Classical Heisenberg spins on the chain, with J₁, J₃, J₄, J₅ and J₆

The infinite chain has a site at every integer x, and R is the distance between two sites. Each site has a classical unit vector S in three dimensions, and H = Σ J Sᵢ·Sⱼ, counting each pair once, with couplings labelled by symmetry class.

class | R² | example | pairs per site
1 | 1 | 0 to 1 | 1
3 | 9 | 0 to 3 | 1
4 | 16 | −3 to 1 | 1
5 | 25 | −4 to 1 | 1
6 | 36 | −4 to 2 | 1

Bound the ground-state energy per site, E₀, for (J₁, J₃, J₄, J₅, J₆) = (20, −1, 2, −6, 4), (−5, 1, 1, 1, 1), (−8, −1, 4, −8, 1) and (5, 1, 1, 1, 1).

Decimal bounds are rounded outwards (lower ones down, upper ones up). The field that saturates the spins is rounded up, and gaps come from the printed bounds.

The Luttinger–Tisza method relaxes |S| = 1 on every site to ⟨|S|²⟩ = 1 on average. The energy is then a quadratic form in Fourier modes, so E₀ ≥ min λ(k), where λ is Λ = ½ Σ J e^(ik·r), summed over the separations r. Here k·r = ux.
Λ = J₁ cos u + J₃ cos 3u + J₄ cos 4u + J₅ cos 5u + J₆ cos 6u

Symmetric points of the zone give:
k₁ = 0°: J₁ + J₃ + J₄ + J₅ + J₆
k₂ = 180°: J₄ + J₆ − J₁ − J₃ − J₅

For (20, −1, 2, −6, 4), in terms of each class's mean C = ⟨Sᵢ·Sⱼ⟩, the energy per site is E = 20C₁ − C₃ + 2C₄ − 6C₅ + 4C₆ ≥ −33. A squared sum of the spins a, b, c, … of a cluster is never negative, and averaging it over the cluster's symmetry images constrains these means. Brackets give the classes of its pairs. Elaborate squares can do better than simple ones, but are listed only where they match the best bound from λ.
On the straight row a at −2, b at 0, c at 1, d at 2 [bc, cd in class 1; ab, bd in a further class 2, with R² = 4; ac in 3; ad in 4], L₁ = ⟨|b + 2c + d − a|²⟩ = 7 + 8C₁ − 4C₃ − 2C₄ ≥ 0.
On the straight row a at −3, b at 0, c at 3 [ab, bc in 3; ac in 6], L₂ = ⟨|a − b + c|²⟩ = 3 − 4C₃ + 2C₆ ≥ 0.
On the straight row a at −2, b at 0, c at 1, d at 2, e at 3 [bc, cd, de in 1; ab, bd, ce in 2; ac, be in 3; ad in 4; ae in 5], ⟨|a + b + 2c + d − e|²⟩ = 8 + 6C₁ + 2C₃ + 2C₄ − 2C₅, so L₃ = 4 + 3C₁ + C₃ + C₄ − C₅ ≥ 0.
On the straight row −4, 0, 1 [bc in 1; ab in 4; ac in 5], ⟨|b + 2c − a|²⟩ = 6 + 4C₁ − 2C₄ − 4C₅, so L₄ = 3 + 2C₁ − C₄ − 2C₅ ≥ 0. So E + 465/16 = (11/16)L₁ + (5/8)L₂ + (17/4)L₃ + (7/8)L₄ + (11/4)(1 + C₆) ≥ 0.
In floating point, λ = 19, −7 at the symmetric points. Along k = q, with t = cos q, λ = 128t⁶ − 96t⁵ − 176t⁴ + 116t³ + 56t² − 7t − 2, which is least at t = −0.8414. The least found is −27.8721, at k = 147.3°. A grid of N steps along each reciprocal period misses at most B(2π/N)²/8, where B sums bounds on Λ's second derivatives in those phases. With B = 355, the grids N = 8, 64, 8192 (refined only where needed, in interval arithmetic) have the least λ = −21.0919, −27.8189, −27.8720, and so prove E₀ ≥ −48.5, −28.25, −27.8721.
Coplanar spins at azimuth k·r on the site at r, with k = 147.3°, all at polar angle 90° (as whenever none is given), have C = (−0.84151, 0.14090, −0.65342, 0.95882, −0.96029) and E ≤ −27.8720. So −27.8721 ≤ E₀ ≤ −27.8720. Relative to the size of the upper bound, the gaps were 18% (bonds), 4.3% (squares) and 0.00036% (Luttinger–Tisza, all from the grid and rounding). The lower bound used only ⟨|S|²⟩ = 1, so it holds for every mode. The uniform mode has eigenvalue 19, so at magnetization M, E ≥ −27.8721 + 46.8721M², and a field h ≥ 93.75, which adds −hM, saturates the spins.

For (−5, 1, 1, 1, 1), E = −5C₁ + C₃ + C₄ + C₅ + C₆ ≥ −9.
On the sites of L₁, L₅ = ⟨|a − b + 2c − d|²⟩ = 7 − 8C₁ + 4C₃ − 2C₄ ≥ 0.
On the sites of L₂, L₆ = ⟨|a + b + c|²⟩ = 3 + 4C₃ + 2C₆ ≥ 0.
On the straight row a at −1, b at 0, c at 3, d at 4 [ab, cd in 1; bc in 3; ac, bd in 4; ad in 5], ⟨|a − b + c − d|²⟩ = 4 − 4C₁ − 2C₃ + 4C₄ − 2C₅, so L₇ = 2 − 2C₁ − C₃ + 2C₄ − C₅ ≥ 0.
On the sites of L₄, ⟨|a − b + 2c|²⟩ = 6 − 4C₁ − 2C₄ + 4C₅, so L₈ = 3 − 2C₁ − C₄ + 2C₅ ≥ 0. So E + 89/12 = (1/12)L₅ + (4/9)L₆ + (10/9)L₇ + (19/18)L₈ + (1/9)(1 + C₆) ≥ 0.
Here λ = −1, 5 at the symmetric points. Along k = q, with t = cos q, λ = 32t⁶ + 16t⁵ − 40t⁴ − 16t³ + 10t² − 3t, which is least at t = 0.8189. The least found is −6.9829, at k = 35°. With B = 91, the grids N = 8, 64, 8192 have the least λ = −5.9497, −6.9642, −6.98285, and so prove E₀ ≥ −13.0, −7.074, −6.9829.
Coplanar spins with k = 35° have C = (0.81915, −0.25882, −0.76604, −0.99619, −0.86603) and E ≤ −6.9828. So −6.9829 ≤ E₀ ≤ −6.9828. The gaps were 29% (bonds), 6.2% (squares) and 0.0014% (Luttinger–Tisza, all from the grid and rounding).

For (−8, −1, 4, −8, 1), E = −8C₁ − C₃ + 4C₄ − 8C₅ + C₆ ≥ −22.
On the straight row a at −4, b at −3, c at 1, d at 2 [ab, cd in 1; bc in 4; ac, bd in 5; ad in 6], ⟨|b + c − a − d|²⟩ = 4 − 4C₁ + 2C₄ − 4C₅ + 2C₆, so L₉ = 2 − 2C₁ + C₄ − 2C₅ + C₆ ≥ 0. So E + 12 = L₇ + 2L₉ + 2(1 − C₁) + 3(1 − C₅) + (1 − C₆) ≥ 0.
Here λ = −12, 22 at the symmetric points. The least found is −12, at k₁.
Collinear spins with k = 0° have C = (1, 1, 1, 1, 1) and E = −12. So E₀ = −12. The gaps were 83% (bonds) and 0 (squares).

For (5, 1, 1, 1, 1), E = 5C₁ + C₃ + C₄ + C₅ + C₆ ≥ −9.
On the sites of L₇, ⟨|a + b + c + d|²⟩ = 4 + 4C₁ + 2C₃ + 4C₄ + 2C₅, so L₁₀ = 2 + 2C₁ + C₃ + 2C₄ + C₅ ≥ 0.
On the sites of L₉, ⟨|a + b + c + d|²⟩ = 4 + 4C₁ + 2C₄ + 4C₅ + 2C₆, so L₁₁ = 2 + 2C₁ + C₄ + 2C₅ + C₆ ≥ 0.
On the straight row −5, 0, 1 [bc in 1; ab in 5; ac in 6], ⟨|a + b + 2c|²⟩ = 6 + 4C₁ + 2C₅ + 4C₆, so L₁₂ = 3 + 2C₁ + C₅ + 2C₆ ≥ 0. So E + 40/7 = (1/7)L₆ + (3/7)L₁₀ + (1/7)L₁₁ + (2/7)L₁₂ + (23/7)(1 + C₁) ≥ 0.
Here λ = 9, −5 at the symmetric points. Along k = q, with t = cos q, λ = 32t⁶ + 16t⁵ − 40t⁴ − 16t³ + 10t² + 7t, which is least at t = −0.9414. The least found is −5.3514, at k = 160.3°. With B = 91, the grids N = 8, 64, 8192 have the least λ = −5, −5.3295, −5.3514, and so prove E₀ ≥ −12.1, −5.440, −5.3515.
Coplanar spins with k = 160.3° have C = (−0.94147, −0.51354, 0.19423, 0.14781, −0.47255) and E ≤ −5.3514. So −5.3515 ≤ E₀ ≤ −5.3514. The gaps were 68% (bonds), 6.8% (squares) and 0.0019% (Luttinger–Tisza, all from the grid and rounding).